The order of the levels of a power plus a logarithm

In the continuum in three dimensions, H = −∇² + V(r) (ħ = 1, mass ½), with V(r) = ln r − 15/r. A level's label starts with its number of radial nodes plus one. In what order do the lowest levels come, and how short a proof does each step have?

Bounds are rounded outwards (lower ones down, upper ones up), and each staircase's heights away from the curve that it bounds, sometimes with an extra margin. Gaps between levels come from the printed numbers.

At a fixed energy ε, w = √r times the radial function obeys w″ = Qw in the variable ln r, with Q = (ℓ + ½)² + r²(V − ε). By Sturm's theorem its zeros count the sector's levels below ε, and raising Q can only remove zeros. So a staircase above Q can prove that one level is below ε, and a staircase below Q that the next is above. The table lists consecutive levels from a validated integration, with the running number of states, not counting spin. It then gives the uncertified kinetic energy, the gap to the next level, between the middles of their intervals and relative to the lower one's kinetic energy, a separating ε, and the fewest steps found for the two staircases, with at most 60 each and round radii.

level | E between | states | ⟨T⟩ | gap | ε | steps
1s | −58.05 and −58.04 | 1 | 57.2 | 76% | −28 | 5 + 2
1p | −14.590 and −14.589 | 4 | 15.0 | 1.1% | – | none found
2s | −14.421 and −14.420 | 5 | 15.0 | 56% | −9 | 8 + 3
1d | −6.026 and −6.025 | 10 | 7.21 | 1.9% | – | none found
2p | −5.8904 and −5.8903 | 13 | 7.22 | 1.2% | – | none found
3s | −5.8036 and −5.8035 | 14 | 7.22 | 42% | −3.2 | 8 + 5
1f | −2.762 and −2.761 | 21 | 4.46 | 2.4% | – | none found
2d | −2.6535 and −2.6534 | 26 | 4.46 | 1.9% | – | none found
3p | −2.5668 and −2.5667 | 29 | 4.46 | – | – | –

On a step of height ±k², let a be k times its length in ln r. Then y = w′/w becomes k(y + k tanh a)/(k + y tanh a) for +k², and k(y − k tan a)/(k + y tan a) for −k². A finite first step starts w at y = k, and the last step adds a zero if it's entered with y < −k. A wall is an infinitely high step, which starts w at zero or ends the count. Each row gives the radius where a step ends, its height (proved in interval arithmetic), a, the new y and the zeros so far. The proof itself uses unrounded a and y.

For 1s < −28, Q = 0.25 − 15r + 28r² + r² ln r, and a staircase above Q must give at least one zero:
r | height | a | y | zeros
0.056 | 0.26 | – | 0.5099 | 0
0.12 | −0.51 | 0.5443 | 0.05423 | 0
0.43 | −1.17 | 1.381 | −4.413 | 0
0.85 | 7.62 | 1.881 | 3.380 | 1
∞ | wall | – | – | 1

For 1p > −28, Q = 2.25 − 15r + 28r² + r² ln r, and a staircase below Q must give no zeros:
r | height | a | y | zeros
2.7 | 0.144 | – | 0.3795 | 0
∞ | 173.11 | – | k ≈ 13.16 | 0

For 2s < −9, Q = 0.25 − 15r + 9r² + r² ln r, and a staircase above Q must give at least two zeros:
r | height | a | y | zeros
0.038 | 0.26 | – | 0.5099 | 0
0.081 | −0.31 | 0.4214 | 0.1846 | 0
0.14 | −0.92 | 0.5248 | −0.3336 | 0
0.5 | −1.71 | 1.665 | 3.654 | 1
1.1 | −5.17 | 1.793 | −2.243 | 1
1.4 | −2.45 | 0.3775 | −6.630 | 1
2.25 | 16.17 | 1.908 | 4.816 | 2
∞ | wall | – | – | 2

For 1d > −9, Q = 0.25(6r − 5)² + r² ln r, and a staircase below Q must give no zeros:
r | height | a | y | zeros
0.43 | 1.308 | – | 1.144 | 0
3.2 | −0.134 | 0.7347 | 0.2127 | 0
∞ | 62.32 | – | k ≈ 7.894 | 0

For 3s < −3.2, Q = 0.25 − 15r + 3.2r² + r² ln r, and a staircase above Q must give at least three zeros:
r | height | a | y | zeros
0.057 | 0.3 | – | 0.5477 | 0
0.125 | −0.6 | 0.6083 | 0.005591 | 0
0.57 | −1.6 | 1.919 | 3.530 | 1
0.9 | −7.4 | 1.243 | −0.9265 | 1
2.6 | −10.6 | 3.454 | −2.178 | 2
3.1 | −4.6 | 0.3772 | −5.066 | 2
4.1 | 16.3 | 1.129 | 104.3 | 3
∞ | wall | – | – | 3

For 1f > −3.2, Q = 12.25 − 15r + 3.2r² + r² ln r, and a staircase below Q must give no zeros:
r | height | a | y | zeros
0.81 | 2.06 | – | 1.435 | 0
1.15 | −0.59 | 0.2692 | 0.8072 | 0
2.65 | −2.49 | 1.317 | −1.776 | 0
3.5 | 1.81 | 0.3743 | −2.454 | 0
∞ | 14.29 | – | k ≈ 3.780 | 0